Order of two Bloch levels at k = (1, 0, 0) in a base-centred orthorhombic lattice with space group C222

A particle in the infinite continuum has H = −∇² + V, with

V = −0.6 C₁ − 0.2 C₂ − 0.6 C₃ + 0.5 C₄
C₁ = cos z
C₂ = cos 2z
C₃ = cos x cos y cos z
C₄ = sin x sin y sin z

The coordinates are the phases bᵢ·r of the conventional cell's reciprocal basis, so ∇² = ∂x² + 1.5∂y² + 0.5∂z², with energies in units of ħ²b₁²/2m. Reciprocal vectors G = (h, j, l) have integer entries with h + j even, and |G|² = h² + 1.5j² + 0.5l².

At Bloch vector k = (1, 0, 0), sector A is even under (x, y, z) → (−x, −y, z) and (−x, y, −z). Sector B is even under (x, −y, −z), and odd under (−x, −y, z). Bound their lowest levels, E_A and E_B, and Δ = E_B − E_A.

Bounds are rounded outwards (lower ones down, upper ones up). Percentages, and bounds on Δ for this V, come from the printed numbers.

Term by term V ≥ −(0.6×1 + 0.2×1 + 0.6×1 + 0.5×1) = −1.9, and subdividing the cell proves V ≥ v = −1.41.

Sector A has symmetrized waves of kinetic energy 1, 1.5, 1.5, …, of which twelve are needed.

function | kinetic energy t | mean square
f₁ = cos x | 1 | 1/2
f₂ = cos x cos z | 1.5 | 1/4
f₃ = cos y | 1.5 | 1/2
f₄ = cos y cos z | 2 | 1/4
f₅ = cos x cos 2z | 3 | 1/4
f₆ = cos y cos 2z | 3.5 | 1/4
f₇ = cos 2x cos y | 5.5 | 1/4
f₈ = cos x cos 3z | 5.5 | 1/4
f₉ = cos 2x cos y cos z | 6 | 1/8
f₁₀ = sin 2x sin y sin z | 6 | 1/8
f₁₁ = cos 2x cos y cos 2z | 7.5 | 1/8
f₁₂ = sin 2x sin y sin 2z | 7.5 | 1/8

C₁f₁ = f₂
C₂f₁ = f₅
C₃f₁ = (1/2) f₄ + (1/2) f₉
C₄f₁ = (1/2) f₁₀
Vf₁ = −0.6 f₂ − 0.3 f₄ − 0.2 f₅ − 0.3 f₉ + 0.25 f₁₀
C₁f₂ = (1/2) f₁ + (1/2) f₅
C₂f₂ = (1/2) f₂ + (1/2) f₈
C₃f₂ = (1/4) f₃ + (1/4) f₆ + (1/4) f₇ + (1/4) f₁₁
C₄f₂ = (1/4) f₁₂
Vf₂ = −0.3 f₁ − 0.1 f₂ − 0.15 f₃ − 0.3 f₅ − 0.15 f₆ − 0.15 f₇ − 0.1 f₈ − 0.15 f₁₁ + 0.125 f₁₂

So f₁ has energy θ = 1, and squared couplings (after normalization) w₂ = 0.6²/2 = 0.18, w₄ = 0.3²/2 = 0.045, w₅ = 0.2²/2 = 0.02, w₉ = 0.3²/4 = 0.0225 and w₁₀ = 0.25²/4 = 0.015625. Orthogonal to f₁ and f₂, H ≥ t + v ≥ 1.5 − 1.41 = 0.09. So E = 0.04 is a lower bound if the Schur complement of H − E on f₁ and f₂ is nonnegative. Each other function lowers that by at most the product of its couplings over t + v − E, which leaves 1/2 × [[a, b], [b, c]], with
a = 0.96 − 0.045/0.55 − 0.02/1.55 − 0.038125/4.55 ≥ 0.856
c = 0.68 − 0.0225/0.05 − 0.045/1.55 − 0.01125/2.05 − 0.01625/4.05 − (61/6400)/6.05 ≥ 0.189
|b| = |−0.3 − 0.03/1.55| ≤ 0.32
As a > 0 and ac ≥ b², E_A ≥ 0.04. From above, f₁ + u f₂ has energy (1 − 0.6 u + 0.7 u²)/(1 + 0.5 u²), and u = 0.9 gives E_A ≤ 0.74.

Sector B starts at t = 1, 1.5, 2, …, of which eleven are needed.

function | t | mean square
g₁ = sin x | 1 | 1/2
g₂ = sin x cos z | 1.5 | 1/4
g₃ = sin y sin z | 2 | 1/4
g₄ = sin x cos 2z | 3 | 1/4
g₅ = sin y sin 2z | 3.5 | 1/4
g₆ = sin 2x cos y | 5.5 | 1/4
g₇ = sin x cos 3z | 5.5 | 1/4
g₈ = cos 2x sin y sin z | 6 | 1/8
g₉ = sin 2x cos y cos z | 6 | 1/8
g₁₀ = cos 2x sin y sin 2z | 7.5 | 1/8
g₁₁ = sin 2x cos y cos 2z | 7.5 | 1/8

C₁g₁ = g₂
C₂g₁ = g₄
C₃g₁ = (1/2) g₉
C₄g₁ = (1/2) g₃ − (1/2) g₈
Vg₁ = −0.6 g₂ + 0.25 g₃ − 0.2 g₄ − 0.25 g₈ − 0.3 g₉
C₁g₂ = (1/2) g₁ + (1/2) g₄
C₂g₂ = (1/2) g₂ + (1/2) g₇
C₃g₂ = (1/4) g₆ + (1/4) g₁₁
C₄g₂ = (1/4) g₅ − (1/4) g₁₀
Vg₂ = −0.3 g₁ − 0.1 g₂ − 0.3 g₄ + 0.125 g₅ − 0.15 g₆ − 0.1 g₇ − 0.125 g₁₀ − 0.15 g₁₁

Here θ = 1, and w₂ = 0.6²/2 = 0.18, w₃ = 0.25²/2 = 0.03125, w₄ = 0.2²/2 = 0.02, w₈ = 0.25²/4 = 0.015625 and w₉ = 0.3²/4 = 0.0225. Keeping g₁ and g₂, with E = 0.46 below 2 − 1.41:
a = 0.54 − 0.03125/0.13 − 0.02/1.13 − 0.038125/4.13 ≥ 0.272
c = 0.47 − 0.045/1.13 − 0.0078125/1.63 − 0.01625/3.63 − (61/6400)/5.63 ≥ 0.419
|b| = |−0.3 − 0.03/1.13| ≤ 0.327
As a > 0 and ac ≥ b², E_B ≥ 0.46. From above, g₁ + u g₂ has energy (1 − 0.6 u + 0.7 u²)/(1 + 0.5 u²), and u = 0.9 gives E_B ≤ 0.74.

So far −0.28 ≤ Δ ≤ 0.7, which leaves the order open. Now let P project on a sector's n functions of least kinetic energy, listed above or not. Ritz's upper bound ignores the rest. Schur's lower bound keeps the couplings to them, but lowers V to −1.41 among them. Aronszajn's lowers W = V + 1.41 ≥ 0 to WP(PWP)⁻¹PW, and also bounds the second level, which Temple's inequality needs.

sector | n | Ritz (upper) | Schur | Aronszajn | Temple | (upper − best lower)/splitting | time
A | 1 | 1.00 | −0.09 | 0.03 | no bound | 1357% | 4 ms
A | 3 | 0.72 | 0.29 | 0.41 | −1.91 | 434% | 4 ms
A | 8 | 0.6070 | 0.5975 | 0.5980 | 0.5422 | 13% | 4 ms
A | 20 | 0.59960 | 0.59946 | 0.59946 | 0.59789 | 0.20% | 6 ms
A | 45 | 0.59948050 | 0.59948014 | 0.59948014 | 0.59947120 | 0.00050% | 10 ms
B | 1 | 1.00 | −0.09 | 0.03 | no bound | 1357% | 5 ms
B | 3 | 0.715 | 0.622 | 0.632 | 0.558 | 116% | 4 ms
B | 7 | 0.6780 | 0.6689 | 0.6692 | 0.6377 | 12% | 4 ms
B | 19 | 0.671020 | 0.670928 | 0.670930 | 0.670219 | 0.13% | 6 ms
B | 43 | 0.67094150 | 0.67094133 | 0.67094133 | 0.67093854 | 0.00024% | 8 ms

Hence 0.07146083 ≤ Δ ≤ 0.07146136, and A is lower. Among all the levels at this k (uncertified), E_A is band 1 and E_B is band 2.

First-order perturbation theory gives Δ = 0, missing the splitting. Second order gives 1 − 0.18/0.5 − 0.045/1 − 0.02/2 − 0.038125/5 ≈ 0.577 for A, which is provably too low, by about 31% of |Δ|. For B it gives 1 − 0.18/0.5 − 0.03125/1 − 0.02/2 − 0.038125/5 ≈ 0.591, which is provably too low, by about 112% of |Δ|.

With λV in place of V, the two unrounded second-order sums predict Δ ≈ 0.01375 λ².

λ | predicted | certified Δ
−1 | 0.0138 | [0.0421, 0.0422]
0.25 | 0.000859 | [0.00165, 0.00166]
0.5 | 0.00344 | [0.0119, 0.0120]
1 | 0.0138 | [0.0714, 0.0715]
2 | 0.0550 | [0.273, 0.274]
4 | 0.220 | [0.751, 0.752]